The best order of 5 unequal parallel dipoles in a linear harmonic trap

5 classical particles move on the x axis: 1 of kind A (moment q = 1, trap energy 0.5x²), 2 of kind B (moment q = 2, trap energy x²), 1 of kind C (moment q = 6, trap energy 3x²) and 1 of kind D (moment q = 9, trap energy 4.5x²). A pair at distance r adds qq′/r³. Find the order in the ground state, and enclose its energy E₀.

Bounds, including the cost of other orders, are rounded outwards (lower ones down, upper ones up), and the closest rival's energy down and its slack up. Percentages come from the printed bounds.

Clusters first. Write each trap energy as kx²/2. The k total 20, so Lagrange's identity bounds the trap energy below by Σ_pairs kk′r²/40, and each pair can be minimized alone.
pair | number | energy | best r | minimum
AB | 2 | (1/20)r² + 2/r³ | 2.268 | 0.4286
AC | 1 | (3/20)r² + 6/r³ | 2.268 | 1.2859
AD | 1 | (9/40)r² + 9/r³ | 2.268 | 1.9288
BB | 1 | (1/10)r² + 4/r³ | 2.268 | 0.8573
BC | 2 | (3/10)r² + 12/r³ | 2.268 | 2.5718
BD | 2 | (9/20)r² + 18/r³ | 2.268 | 3.8576
CD | 1 | (27/20)r² + 54/r³ | 2.268 | 11.5729
So E₀ ≥ 29.36. The sum of a triple's three such pair energies has the minimum (certified as below) ABB 2.163 (×1), ACB 4.830 (×2), ADB 6.781 (×2), ADC 16.337 (×1), BCB 7.046 (×1), BDB 9.673 (×1), BDC 21.015 (×2). Each pair lies in 3 triples, and dividing the total by 3 gives E₀ ≥ 33.49. The 5 clusters of 4, divided by 3, give 38.42.

In a fixed order each pair energy is convex in x′ − x, so it lies above its tangent at trial positions, a constant force 3qq′/r⁴. The particles then decouple. With G the net force on one from the others, minimizing kx²/2 − Gx gives E ≥ E_trial − Σ (kx − G)²/(2k) for that whole order. Take ABDCB at −3.45, −2.26, −0.61, 1.28, 2.89. For each later particle, a row gives the distance, the pair energy and the force on that particle.
A₁ | 1.19, 1.18683, 2.992 | 2.84, 0.3929, 0.415 | 4.73, 0.0567, 0.036 | 6.34, 0.00785, 0.004
B₂ | 1.65, 4.00701, 7.285 | 3.54, 0.2705, 0.229 | 5.15, 0.02928, 0.017
D₃ | 1.89, 7.9985, 12.696 | 3.5, 0.41983, 0.36
C₄ | 1.61, 2.87544, 5.358
particle | G | kx | slack
A₁ | −3.447 | −3.45 | 4.5×10⁻⁶
B₂ | −4.539 | −4.52 | 9.0×10⁻⁵
D₃ | −5.356 | −5.49 | 0.0010
C₄ | 7.603 | 7.68 | 0.00049
B₅ | 5.739 | 5.78 | 0.00042
The rows' pair energies sum to 1.64428 + 4.30679 + 8.41833 + 2.87544, and the trap adds 26.00060. The minimum for ABDCB is therefore in [43.2434, 43.2455].

trial for ABDCB | lower | upper | gap/E₀
equal spacing 1.6 from −3.6, matched to the equilibrium | 16 | 46 | 69%
equilibrium rounded to 0.1 | 41.5 | 43.4 | 4.4%
equilibrium rounded to 0.01 | 43.2434 | 43.2455 | 0.0049%
equilibrium rounded to 0.001 | 43.245126 | 43.245175 | 0.00011%
Measured from the final upper bound, the cluster bounds leave 32%, 23% and 11%.

The closest rival, ABCDB, taken at −3.58, −2.41, −0.93, 0.94, 2.73, has the unbalanced forces −0.055, 0.073, −0.0002, 0.021, 0.022, so it can't go below its energy less its slack, 43.767 − 0.003 = 43.764. Certifying all 30 orders (up to reflection) at their equilibria, in interval arithmetic, took 0.05 s. The table has the lowest 14 and the highest two.
rank | order | spacings | E, at least
1 | ABDCB | 1.19, 1.65, 1.89, 1.61 | 43.245170
2 | ABCDB | 1.17, 1.48, 1.87, 1.79 | 43.767
3 | ACDBB | 1.57, 1.91, 1.57, 1.23 | 43.900
4 | BADCB | 1.07, 1.43, 1.88, 1.61 | 44.188
5 | BACDB | 1.05, 1.27, 1.86, 1.79 | 44.83
6 | ADCBB | 1.75, 1.86, 1.41, 1.21 | 45.30
7 | ABBDC | 1.15, 1.13, 1.51, 1.94 | 46.18
8 | ACBDB | 1.55, 1.34, 1.46, 1.78 | 46.24
9 | BCADB | 1.59, 1.17, 1.28, 1.78 | 46.31
10 | ABDBC | 1.18, 1.64, 1.47, 1.37 | 46.92
11 | ADBCB | 1.74, 1.45, 1.32, 1.58 | 46.95
12 | BBDAC | 1.22, 1.56, 1.30, 1.21 | 47.48
13 | BABDC | 1.02, 0.95, 1.50, 1.94 | 47.52
14 | BBADC | 1.19, 0.93, 1.30, 1.93 | 47.83
29 | CBBAD | 1.30, 0.97, 0.83, 1.21 | 58.58
30 | CBABD | 1.29, 0.82, 0.82, 1.39 | 59.09
The first equilibrium's energy is at most 43.245171. So 43.245170 ≤ E₀ ≤ 43.245171, and the ground state is ABDCB. Any inequivalent order costs at least 0.52 more, about 1.2% of E₀.